Anticommutation bounds for Ising bonds with mixed axes on an offset stack of two triangles

With Pauli matrices X, Y, Z on 6 sites, H is the sum of
−XᵢXⱼ on i–j = 1–3, 3–4, 4–6
−ZᵢZⱼ on i–j = 2–4, 3–5
−2YᵢYⱼ on i–j = 1–2, 2–3, 4–5, 5–6
Bound its lowest eigenvalue E₀.

Bounds, including those on the stars' eigenvalues, are rounded outwards (lower ones down, upper ones up). Percentages come from the printed bounds.

The 9 terms alone give E₀ ≥ −5×1 − 4×2 = −13. If strings P anticommute in pairs, (Σ cP)² = Σ c². Split H into such groups, and add up their minima:
  −X₁X₃ − Z₃Z₅ − 2Y₂Y₃ ≥ −√6
  −X₃X₄ − Z₂Z₄ − 2Y₄Y₅ ≥ −√6
  −X₄X₆ − 2Y₅Y₆ ≥ −√5
  −2Y₁Y₂ ≥ −2
So E₀ ≥ −2×√6 − √5 − 2 ≥ −9.136.

Halving some terms between two groups does better:
  −X₁X₃ − Z₃Z₅ − 2Y₂Y₃ ≥ −√6
  −X₃X₄ − 0.5Z₂Z₄ − 2Y₄Y₅ ≥ −√5.25
  −X₄X₆ − 2Y₅Y₆ ≥ −√5
  −0.5Z₂Z₄ − 2Y₁Y₂ ≥ −√4.25
So E₀ ≥ −√6 − √5.25 − √5 − √4.25 ≥ −9.039.

Or split H into stars, each with half of each of one site's bonds. Their lowest eigenvalues are at least −1.119 for {1,6}, −2.062 for {2,5} and −1.501 for {3,4}, so E₀ ≥ −9.364.

From above, take a stabilizer state with Y₁Y₂ = Y₂Y₃ = Y₄Y₅ = Y₅Y₆ = +1. The other 5 terms average 0, as each anticommutes with one of these (X₁X₃ with Y₁Y₂, X₃X₄ with Y₂Y₃, X₄X₆ with Y₄Y₅, Z₂Z₄ with Y₁Y₂, Z₃Z₅ with Y₂Y₃). So E₀ ≤ −4×2 = −8.

Diagonalization certifies −8.55193 ≤ E₀ ≤ −8.55192. Relative to that upper bound, the groups are 5.7% off, the stars 9.5% and the stabilizer state 6.5%. A moment bound minimizes ⟨H⟩ requiring only ⟨O†O⟩ ≥ 0, for O in the span of 1 and:
  the 18 single Paulis (11 moments after symmetry): no gain over −13
  the 9 terms, knowing only which anticommute (Lovász): E₀ ≥ −8.870, 3.7% off
  the terms, with their true products (17 moments): E₀ ≥ −8.870, 3.7% off
  + all strings on a site or bond (87 moments): E₀ ≥ −8.717, 1.9% off
  + products of touching terms (94 moments): E₀ ≥ −8.5590, 0.083% off
  + products of any two terms (105 moments): E₀ ≥ −8.55193, <0.001% off

Uncertified means of each type of term:
term | Lovász | last relaxation | a ground state
XX | 0.352 | 0.256 | 0.256
ZZ | 0.296 | 0.176 | 0.176
YY | 0.903 | 0.929 | 0.929